Magnetization curves of an Ising model on the hcp lattice, with J₁ and J₁′

The infinite hcp lattice consists of the integer points (x, y, z) with x − y ≡ 0 mod 3 for even z and x − y ≡ 1 mod 3 for odd z, with metric R² = x² + xy + y² + 2z². Each site has a spin σ = ±1, and H = Σ J σᵢσⱼ, counting each pair once, with couplings labelled by symmetry class.

class | R² | example | pairs per site
1 | 3 | (0,0,0) to (1,1,0), Δz = 0 | 3
1′ | 3 | (0,0,0) to (1,0,1), Δz = ±1 | 3

Bound the least energy per site E₀ at each magnetization M from 0 to 1, for (J₁, J₁′) = (5, 2), (10, −7) and (1, 1).

With spatial averages M = ⟨σ⟩ and C = ⟨σᵢσⱼ⟩, the energy per site is E = 3J₁C₁ + 3J₁′C₁′. An inequality that holds in every state of a small cluster can be averaged over all the cluster's symmetry images. That makes it a linear constraint on these moments in any configuration, periodic or not. Below, a, b, c, … are the values on a cluster's sites, in order, and brackets give the classes of their pairs. Coexisting domains of two structures attain the chord between their points (M, E). Kanamori's method proves a chord to be E₀ by writing E minus the chord as a sum of nonnegative terms.

For (5, 2), E = 15C₁ + 6C₁′. A search of periodic cells suggests these structures, with moments (M, C₁, C₁′):
I: σ = −1 only where x + y ≡ 0 mod 2 (4-site cell, B19 order); (0, −1/3, −1/3); E = −7
II: σ = −1 only where y ≡ 0 mod 3 (6-site cell); (1/3, −1/3, 1/9); E = −13/3
III: σ = −1 only at (0,0,0), (0,2,1), with periods (0,0,2), (2,2,0), (−2,4,0) (8-site cell, D0₁₉ order); (1/2, 0, 0); E = 0
IV: σ = +1 everywhere; (1, 1, 1); E = 21

On the equilateral triangle a (0,0,0), b (1,1,0), c (−1,2,0) [all pairs in class 1], ⟨(a+b+c)²⟩ = 3 + 6C₁ ≥ 1, as the sum is odd, so L₁ = 1 + 3C₁ ≥ 0.
On the regular tetrahedron a (2,−1,0), b (0,0,0), c (1,1,0), d (1,0,1) [ab, ac, bc in class 1; ad, bd, cd in 1′], ⟨(a+b+c+d−1)²⟩ = 5 − 8M + 6C₁ + 6C₁′ ≥ 1, so L₂ = 2 − 4M + 3C₁ + 3C₁′ ≥ 0.
Chord I–II is exact, as E − (8M − 7) = 3L₁ + 2L₂ ≥ 0.
On (0,0,0), (1,1,0) [in class 1], L₃ = ⟨(1−a)(1−b)⟩ = 1 − 2M + C₁ ≥ 0.
Chord II–III is exact, as E − (26M − 13) = 2L₂ + 9L₃ ≥ 0.
On (0,0,0), (1,0,1) [in class 1′], L₄ = ⟨(1−a)(1−b)⟩ = 1 − 2M + C₁′ ≥ 0.
Chord III–IV is exact, as E − (42M − 21) = 15L₃ + 6L₄ ≥ 0.

So in a field, with energy E − hM, M = 0 for 0 < h < 8, M = 1/3 for 8 < h < 26, M = 1/2 for 26 < h < 42 and M = 1 for h > 42. A linear program at fixed M also bounds E₀, starting from the range that the one-site moment leaves each term alone (Fréchet's inequalities). The table gives its bound at the M of I, II and III as larger clusters are admitted, and the worst gap there, relative to the 7 by which I beats a random arrangement with the same M, which has E = 0.

M | 0 | 1/3 | 1/2 | gap
each term alone (Fréchet) | −21 | −7 | 0 | 200%
plus L on ≤ 3 sites | −11 | −7 | 0 | 57%
plus L on ≤ 4 sites | −7 | −13/3 | 0 | 0

For (10, −7), E = 30C₁ − 21C₁′. The candidates are:
V: σ = −1 only where x + y + z ≡ 0 mod 2 (4-site cell); (0, −1/3, 1/3); E = −17
II: M = 1/3, E = −37/3
IV: M = 1, E = 9

On the sites of L₂, ⟨(a+b+c−d−1)²⟩ = 5 − 4M + 6C₁ − 6C₁′ ≥ 1, so L₅ = 2 − 2M + 3C₁ − 3C₁′ ≥ 0.
Chord V–II is exact, as E − (14M − 17) = 3L₁ + 7L₅ ≥ 0.
Chord II–IV is exact, as E − (32M − 23) = 9L₃ + 7L₅ ≥ 0.
So M = 0 for 0 < h < 14, M = 1/3 for 14 < h < 32 and M = 1 for h > 32. At M = 0 the linear program's bound, with Fréchet's inequalities always kept, drops from −17 to −20 without L₁ and −31 without L₅. No other single L matters there.

For (1, 1), E = 3C₁ + 3C₁′. The candidates are:
I: M = 0, E = −2
III: M = 1/2, E = 0
IV: M = 1, E = 6

Chord I–III is exact, as E − (4M − 2) = L₂ ≥ 0.
Chord III–IV is exact, as E − (12M − 6) = 3L₃ + 3L₄ ≥ 0.
So M = 0 for 0 < h < 4, M = 1/2 for 4 < h < 12 and M = 1 for h > 12. At M = 0 the linear program's bound drops from −2 to −4 without L₂. No other single L matters there.

The searches whose results were kept took under 0.01 s, with candidate clusters and inequalities already listed.